A characteristic polynomial for a lattice exciton on a ring of seven sites

The bonds ⟨ij⟩ are 1–2, 1–7, 2–3, 3–4, 4–5, 5–6, 6–7. An electron hops with amplitude −t and a hole with −t′. They have energy U on the same site and V on bonded sites. Enclose the lowest eigenvalue E₀ for
  (a) t = 1; t′ = 4; U = −6; V = −2
  (b) t = 1; t′ = 2; U = −3; V = −1
  (c) t = 1; t′ = 3; U = −8; V = −2
  (d) t = 2; t′ = 4; U = −2; V = −1

Bounds are rounded outwards (lower ones down, upper ones up). Percentages come from the rounded numbers as printed.

(a) Let ψ depend on the particles' sites, in the order named. No off-diagonal element is positive, so by Perron–Frobenius some ground state is nonnegative and has every symmetry. Up to the site permutations (1 2 3 4 5 6 7) and (1 2)(3 7)(4 6), the amplitudes (with their weights) are ψ₁ on [1,1] (7), ψ₂ on [1,2] (14), ψ₃ on [1,3] (14), ψ₄ on [1,4] (14). The weight w counts the configurations that share an amplitude. H is symmetric for the squared norm Σ wψ², and ⟨H⟩ = Σ wψ(Hψ)/Σ wψ². On the amplitudes, H acts as
  (Hψ)₁ = −6ψ₁ − 10ψ₂
  (Hψ)₂ = −5ψ₁ − 2ψ₂ − 5ψ₃
  (Hψ)₃ = −5ψ₂ − 5ψ₄
  (Hψ)₄ = −5ψ₃ − 5ψ₄
The sums of the principal minors, size by size, are −6 − 2 − 5 = −13; −38 + 30 − 25 + 10 − 25 = −48; 150 + 190 + 150 + 175 = 665; 200. So q(x) = det(x − H) = x⁴ + 13x³ − 48x² − 665x + 200.

Expand about a whole number just below the spectrum: q(−13 + u) = u⁴ − 39u³ + 459u² − 1614u + 733. The roots u are real because H is Hermitian, and positive because the signs alternate. With cₖ the coefficient of uᵏ, Σ 1/u = −c₁/c₀ and Σ 1/u² = (c₁² − 2c₀c₂)/c₀², and each sum exceeds the term of the lowest root. Σ 1/u = 1614/733 gives E₀ ≥ −12.5459 (Newton's step), and Σ 1/u² = (1614² − 2·733·459)/733² gives E₀ ≥ −13 + 733/√1932102 ≥ −12.4727. The quotient of the sums is a weighted mean of the roots, so E₀ ≤ −13 + 1614·733/1932102 ≤ −12.3876. The trial state ψ = (8, 5, 3, 2) has Hψ = (−98, −65, −35, −25) and ⟨H⟩ = (−5488 − 4550 − 1470 − 700)/(448 + 350 + 126 + 56) = −436/35 ≤ −12.4571.

Hence −12.4727 ≤ E₀ ≤ −12.4571, a gap of 0.24% of the trial energy's depth below the best unsymmetrized configuration (at −6). Numerically (uncertified) E₀ ≈ −12.4693, so the upper bound has 78% of the slack.

(b) Now
  (Hψ)₁ = −3ψ₁ − 6ψ₂
  (Hψ)₂ = −3ψ₁ − ψ₂ − 3ψ₃
  (Hψ)₃ = −3ψ₂ − 3ψ₄
  (Hψ)₄ = −3ψ₃ − 3ψ₄
The minors add to −3 − 1 − 3 = −7; −15 + 9 − 9 + 3 − 9 = −21; 27 + 45 + 27 + 36 = 135; 54. So q(x) = x⁴ + 7x³ − 21x² − 135x + 54.

Now q(−8 + u) = u⁴ − 25u³ + 195u² − 503u + 302. Σ 1/u = 503/302 gives E₀ ≥ −7.3997, and Σ 1/u² = (503² − 2·302·195)/302² gives E₀ ≥ −8 + 302/√135229 ≥ −7.1788. Their quotient gives E₀ ≤ −8 + 503·302/135229 ≤ −6.8766. The trial state ψ = (7, 5, 3, 2) has Hψ = (−51, −35, −21, −15) and ⟨H⟩ = (−2499 − 2450 − 882 − 420)/(343 + 350 + 126 + 56) = −7.144.

Hence −7.1788 ≤ E₀ ≤ −7.144, a gap of 0.84% of the trial energy's depth below the best unsymmetrized configuration (at −3). Numerically E₀ ≈ −7.1477, so the lower bound has 89% of the slack.

(c) Now
  (Hψ)₁ = −8ψ₁ − 8ψ₂
  (Hψ)₂ = −4ψ₁ − 2ψ₂ − 4ψ₃
  (Hψ)₃ = −4ψ₂ − 4ψ₄
  (Hψ)₄ = −4ψ₃ − 4ψ₄
The minors add to −8 − 2 − 4 = −14; −16 + 32 − 16 + 8 − 16 = −8; 128 + 64 + 128 + 96 = 416; −256. So q(x) = x⁴ + 14x³ − 8x² − 416x − 256.

Now q(−12 + u) = u⁴ − 34u³ + 352u² − 1088u + 128. Σ 1/u = 17/2 gives E₀ ≥ −11.8824, and Σ 1/u² = (1088² − 2·128·352)/128² gives E₀ ≥ −12 + 128/√1093632 ≥ −11.8777. Their quotient gives E₀ ≤ −12 + 1088·128/1093632 ≤ −11.8726. The trial state ψ = (10, 5, 2, 1) has Hψ = (−120, −58, −24, −12) and ⟨H⟩ = (−8400 − 4060 − 672 − 168)/(700 + 350 + 56 + 14) = −95/8 = −11.875.

Hence −11.8777 ≤ E₀ ≤ −11.875, a gap of 0.070% of the trial energy's depth below the best unsymmetrized configuration (at −8). Numerically E₀ ≈ −11.87756, so the upper bound has 95% of the slack.

(d) Now
  (Hψ)₁ = −2ψ₁ − 12ψ₂
  (Hψ)₂ = −6ψ₁ − ψ₂ − 6ψ₃
  (Hψ)₃ = −6ψ₂ − 6ψ₄
  (Hψ)₄ = −6ψ₃ − 6ψ₄
The minors add to −2 − 1 − 6 = −9; −70 + 12 − 36 + 6 − 36 = −124; 72 + 420 + 72 + 252 = 816; 2088. So q(x) = x⁴ + 9x³ − 124x² − 816x + 2088.

Now q(−13 + u) = u⁴ − 43u³ + 539u² − 1817u + 528. Σ 1/u = 1817/528 gives E₀ ≥ −12.7095, and Σ 1/u² = (1817² − 2·528·539)/528² gives E₀ ≥ −13 + 528/√2732305 ≥ −12.6806. Their quotient gives E₀ ≤ −13 + 1817·528/2732305 ≤ −12.6488. The trial state ψ = (8, 7, 6, 5) has Hψ = (−100, −91, −72, −66) and ⟨H⟩ = (−5600 − 8918 − 6048 − 4620)/(448 + 686 + 504 + 350) = −1799/142 ≤ −12.6690.

Hence −12.6806 ≤ E₀ ≤ −12.6690, a gap of 0.11% of the trial energy's depth below the best unsymmetrized configuration (at −2). Numerically E₀ ≈ −12.6798, so the upper bound has 93% of the slack.